Weighted cluster bounds for the spinless t–V model on a two-dimensional net with four-rings and four sites per cell at n = 1/4

Spinless fermions move on an infinite two-dimensional lattice with sites A, B, C and D in each cell. Each cell's bonds, with the far end's cell offset in brackets, are of five types:
  α: A–C, B–D
  β: A–D
  γ: B–C
  δ: B–C(1,0), C–B(1,1)
  ζ: C–B(0,1)
Coordination numbers are 2 for A and D, and 5 for B and C.

  H = Σ_bonds [−t T_ij + V n_i n_j],

with T_ij = c†_i c_j + h.c. and n_i = c†_i c_i. Here t = 1 and V = 1.5. There are n = 1/4 fermions per site, or 1 per cell, and e is the ground-state energy per site. How well do clusters of 2 to 14 sites bound e from below?

Bounds are rounded outwards (lower ones down, upper ones up), and levels are rounded down unless marked “about”; a tiny safety margin can shift even round values. Unless stated otherwise, gaps and percentages come from the printed numbers.

Single bonds. Sharing each site's terms equally among its bonds writes H − μ Σ n_i, with μ = −3.2, as a sum of two-site operators h.
  α, 2 per cell (1 = A, 2 = C): h = −T_12 + 1.5 n_1 n_2 + 1.6 n_1 + 0.64 n_2. With N = 0 to 2 fermions the lowest levels are 0, 1.12 − 0.04√769 ≥ 0.0107 and 3.74.
  β, 1 per cell (1 = A, 2 = D): h = −T_12 + 1.5 n_1 n_2 + 1.6(n_1 + n_2). The levels are 0, 0.6 and 4.7.
  γ, 1 per cell (1 = B, 2 = C): h = −T_12 + 1.5 n_1 n_2 + 0.64(n_1 + n_2). The levels are 0, −0.36 and 2.78.
  δ, 2 per cell (1 = B, 2 = C): the same h as γ.
  ζ, 1 per cell (1 = C, 2 = B): the same h as γ.
A cell has ⟨Σ n_i⟩ = 1, so e ≥ [2 × (0) + 0 − 0.36 + 2 × (−0.36) − 0.36 − 3.2]/4 = −1.1600.

Upper bounds come from trial states. Uncorrelated sites, filled at random, have energy 21/128. A Hartree–Fock state with about equal densities on equivalent sites gives e ≤ −0.5267. Separate strips holding 19/21 of the bonds, in matrix-product states of bond dimension 50, give e ≤ −0.5167. A gap is the distance from a lower bound to −0.5267, relative to the energy 21/128 + 0.5267 ≈ 0.6908 gained over the uncorrelated sites.

Anderson's clusters. Averaging a ground state over the lattice's symmetries keeps its energy and gives equivalent terms equal means. The equivalent sites are A ~ D and B ~ C. So if a cluster operator h has the same total coefficient, for each type of term, as one cell of H − μ Σ n_i, then 4e − μ = ⟨h⟩, which is at least the lowest level λ of h over all sectors of particle number. Each bound has its own best μ, and a cluster's means refer to a mixture of the lowest states of h with the right density. Several clusters (I, II, …) may share h, and then their λ add. In equal sharing, each of them counts once for every symmetric copy that it has per cell. The table gives the lower bound on e when each total is shared equally, and when the shares are optimized. Sites are named by position, so B10 is site B of cell (1,0).
row | sites | shape | bonds | largest sector | equal weights | optimized | gap | seconds
(a) | A00 B00 D00; B00 C00 C10; A00 C00 B01 | path; path; path | 1α 1β; 1γ 1δ; 1α 1ζ | 3 | −1.1129 | −0.9858 | 66% | <0.1
(b) | A00 B00 C00 D00; B00 C00 C10 B11 | 4-ring; 4-ring | 2α 1β 1γ; 1γ 2δ 1ζ | 6 | −0.8785 | −0.8751 | 50% | <0.1
(c) | A00 B00 C00 D00; A00 C00 B01 B11 | 4-ring; star | 2α 1β 1γ; 1α 1δ 1ζ | 6 | −1.0430 | −0.9120 | 56% | <0.1
(d) | A00 B00 C00 D00 C10; A00 B00 C00 D00 B01 | 4-ring, one dangling site; 4-ring, one dangling site | 2α 1β 1γ 1δ; 2α 1β 1γ 1ζ | 10 | −0.9213 | −0.8457 | 46% | 0.1
(e) | A00 B00 C00 D00 C10 B11 | two 4-rings | 2α 1β 1γ 2δ 1ζ | 20 | −0.6945 | −0.6919 | 24% | <0.1
(f) | A00 B00 C00 D00 B01 B11 | 4-ring, two dangling sites | 2α 1β 1γ 1δ 1ζ | 20 | −0.7979 | −0.7130 | 27% | <0.1
(g) | A00 B00 C00 D00 A10 C10 B11 | two 4-rings, one dangling site | 3α 1β 1γ 2δ 1ζ | 35 | −0.7233 | −0.6913 | 24% | <0.1
(h) | B00 A10 B10 C10 D10 B11 B21 | 4-ring, three dangling sites | 2α 1β 1γ 2δ 1ζ | 35 | −0.7211 | −0.6277 | 15% | <0.1
(i) | C00 B01 A11 B11 C11 D11 C21 B22 | three 4-rings | 2α 1β 1γ 4δ 2ζ | 70 | −0.6420 | −0.6383 | 16% | <0.1
(j) | B00 A10 B10 C10 D10 B11 C20 B21 | two 4-rings, two dangling sites | 2α 1β 1γ 3δ 2ζ | 70 | −0.6432 | −0.6067 | 12% | 0.1
(k) | A00 B00 C00 D00 B01 A11 B11 C11 D11 | three 4-rings | 4α 2β 2γ 2δ 1ζ | 126 | −0.6912 | −0.6583 | 19% | 0.2
(l) | A00 B00 D00 A10 B10 C10 D10 B11 B21 | 4-ring, five dangling sites | 3α 2β 1γ 2δ 1ζ | 126 | −0.7289 | −0.6252 | 14% | 0.3
(m) | A00 B00 C00 D00 B01 C10 A11 B11 C11 D11 | four 4-rings | 4α 2β 2γ 3δ 2ζ | 252 | −0.6458 | −0.6259 | 14% | 0.2
(n) | C00 B01 C10 A11 B11 C11 D11 B12 C21 B22 | three 4-rings, two dangling sites | 2α 1β 1γ 4δ 4ζ | 252 | −0.6008 | −0.5755 | 7.1% | 0.2
(o) | A00 B00 C00 D00 B01 C10 A11 B11 C11 D11 B21 C21 | five 4-rings | 4α 2β 3γ 5δ 2ζ | 924 | −0.6638 | −0.5989 | 10% | 2
(p) | B00 A10 B10 C10 D10 B11 C20 A21 B21 C21 D21 C31 | four 4-rings, two dangling sites | 4α 2β 2γ 5δ 2ζ | 924 | −0.6360 | −0.5890 | 9.0% | 0.9
(q) | B00 C00 B01 C01 C10 A11 B11 C11 D11 B12 B21 C21 B22 C22 | seven 4-rings | 2α 1β 5γ 8δ 4ζ | 3432 | −0.6616 | −0.5742 | 6.9% | 3
(r) | B00 A10 B10 C10 D10 B11 C20 A21 B21 C21 D21 B22 C31 B32 | five 4-rings, two dangling sites | 4α 2β 2γ 6δ 4ζ | 3432 | −0.6107 | −0.5703 | 6.3% | 15
With equal weights (d), (g), (h), (k), (l), (m), (o), (p), (q) and (r) each lose to some smaller cluster. Optimized, (n) with 10 sites beats every equal-weight row. At equal size, optimized (h) beats (g), (j) beats (i), (l) beats (k), (n) beats (m), (p) beats (o) and (r) beats (q) despite having fewer bonds.

Number the sites as listed, from 1. Row (a) has bonds α 23, β 13 in I, γ 12, δ 13 in II and α 12, ζ 23 in III. Its optimized weights, at μ = −2.41, round to
  h on I = −0.87 T_23 − T_13 + 1.5 n_2 n_3 + 1.5 n_1 n_3 + n_1 + 2.22 n_3 + 0.61 n_2.
  h on II = −T_12 − 2 T_13 + 1.5 n_1 n_2 + 3 n_1 n_3 + 1.47 n_1 − 0.53 n_2 + 0.47 n_3.
  h on III = −1.13 T_12 − T_23 + 1.5 n_1 n_2 + 1.5 n_2 n_3 + 1.6 n_1 + 1.8 n_2 + n_3.
With 0, 1, 2, … fermions the lowest levels are about 0.000, −0.005, 1.09, 6.83 on I; 0.00, −1.530, −1.29, 5.91 on II; 0.000, 0.001, 1.77, 7.40 on III. The proved minima give e ≥ [−0.0052 − 1.5301 − 0.0001 − 2.41]/4 ≥ −0.9864. A separate certificate, not shown, has less rounded coefficients, and its own minima over all particle numbers give −0.9858.

Row (b) has bonds α 13 24, β 14, γ 23 in I and γ 12, δ 13 24, ζ 34 in II. Its optimized weights, at μ = −0.95, round to
  h on I = −2(T_13 + T_24)/2 − T_14 − 0.16 T_23 + 3(n_1 n_3 + n_2 n_4)/2 + 1.5 n_1 n_4 + 0.5 n_2 n_3 + 1.9(n_1 + n_4)/2 + 0.23(n_2 + n_3)/2.
  h on II = −0.84 T_12 − 2(T_13 + T_24)/2 − T_34 + n_1 n_2 + 3(n_1 n_3 + n_2 n_4)/2 + 1.5 n_3 n_4 + 0.67(n_1 + n_2)/2 + (n_3 + n_4)/2.
The levels are about 0.00, −1.048, −0.86, 1.85, 7.13 on I; 0.00, −1.503, −0.66, 2.00, 7.17 on II. The proved minima give e ≥ [−1.0476 − 1.5026 − 0.95]/4 ≥ −0.8751.

Row (e) has bonds α 13 24, β 14, γ 23, δ 25 36, ζ 56. Its optimized weights, at μ = −0.75, round to
  h = −2(T_13 + T_24)/2 − T_14 − T_23 − 2(T_25 + T_36)/2 − T_56 + 3(n_1 n_3 + n_2 n_4)/2 + 1.5 n_1 n_4 + 1.5 n_2 n_3 + 3(n_2 n_5 + n_3 n_6)/2 + 1.5 n_5 n_6 + 1.5(n_1 + n_4)/2 + 0.37(n_2 + n_3)/2 + 1.13(n_5 + n_6)/2.
The levels are about 0.00, −2.015, −2.020, −0.96, 2.56, 6.82, 13.50. The proved minimum gives e ≥ [−2.0196 − 0.75]/4 = −0.6924. A separate certificate with less rounded coefficients gives −0.6919.

Row (j) has bonds α 24 35, β 25, γ 34, δ 14 37 48, ζ 46 78. In its certificate, at μ = −0.68, h is the sum over rows of the coefficient times the average of the operators.
operators | equal share | mean at equal shares (uncertified) | optimized coefficient, rounded
T_ij on α bonds, total −2:
  T_24 | 1/2 | 0.52 | −1.54
  T_35 | 1/2 | 0.29 | −0.46
T_ij on δ bonds, total −2:
  T_14 | 1/3 | 0.24 | −0.6
  T_37 | 1/3 | 0.35 | −0.45
  T_48 | 1/3 | 0.16 | −0.95
T_ij on ζ bonds, total −1:
  T_46 | 1/2 | 0.18 | −0.66
  T_78 | 1/2 | 0.84 | −0.34
n_i n_j on α bonds, total 3:
  n_2 n_4 | 1/2 | 0.02 | 1.97
  n_3 n_5 | 1/2 | 0.02 | 1.03
n_i n_j on δ bonds, total 3:
  n_1 n_4 | 1/3 | 0.002 | 1.6
  n_3 n_7 | 1/3 | 0.07 | 0.37
  n_4 n_8 | 1/3 | 0.07 | 1.03
n_i n_j on ζ bonds, total 1.5:
  n_4 n_6 | 1/2 | 0.002 | 1.46
  n_7 n_8 | 1/2 | 0.002 | 0.04
n_i on A and D, total 1.36:
  n_2 | 1/2 | 0.29 | 0.85
  n_5 | 1/2 | 0.21 | 0.51
n_i on B and C, total 1.36:
  n_1 | 1/6 | 0.06 | −0.18
  n_3 | 1/6 | 0.22 | 0.04
  n_4 | 1/6 | 0.31 | 1.26
  n_6 | 1/6 | 0.04 | −0.13
  n_7 | 1/6 | 0.55 | 0.3
  n_8 | 1/6 | 0.33 | 0.07
The terms that leave no choice add −T_25 − T_34 + 1.5 n_2 n_5 + 1.5 n_3 n_4.
The levels are about 0.00, −1.747, −1.748, −1.746, −1.68, −1.28, 0.02, 3.58, 13.22. The proved minimum gives e ≥ [−1.7476 − 0.68]/4 = −0.6069. A separate certificate with less rounded coefficients gives −0.6067. Equal weights let ⟨T_78⟩ exceed ⟨T_46⟩ by 0.66, and the optimum brings both to about 0.35.

Reweighting (j) gains 0.0365, or 31% of its gap at equal weights. By the unrounded bounds of separate runs, reweighting only n_i gives 55% of that gain, only T_ij gives 21% and only n_i n_j gives 17%. Reweighting all but n_i gives 28%, all but T_ij gives 76% and all but n_i n_j gives 86%.

The gap 0.0800 of (j) splits among the terms of H by the difference of their uncertified means:
term | coefficient per site | mean in the bound | in the best trial state | part of the gap
T_ij on α bonds | −0.5 | 0.414 | 0.425 | −0.006
T_ij on β bonds | −0.25 | 0.433 | 0.572 | −0.035
T_ij on γ bonds | −0.25 | 0.345 | 0.338 | 0.002
T_ij on δ bonds | −0.5 | 0.336 | 0.192 | 0.072
T_ij on ζ bonds | −0.25 | 0.349 | 0.192 | 0.039
n_i n_j on α bonds | 0.75 | 0.011 | 0.016 | 0.004
n_i n_j on β bonds | 0.375 | 0.006 | 0.002 | −0.002
n_i n_j on γ bonds | 0.375 | 0.026 | 0.015 | −0.004
n_i n_j on δ bonds | 0.75 | 0.026 | 0.035 | 0.007
n_i n_j on ζ bonds | 0.375 | 0.026 | 0.035 | 0.003

Result: −0.5703 ≤ e ≤ −0.5267, a gap of 6.3%. The lower bound comes from row (r), by a separate certificate that is not shown.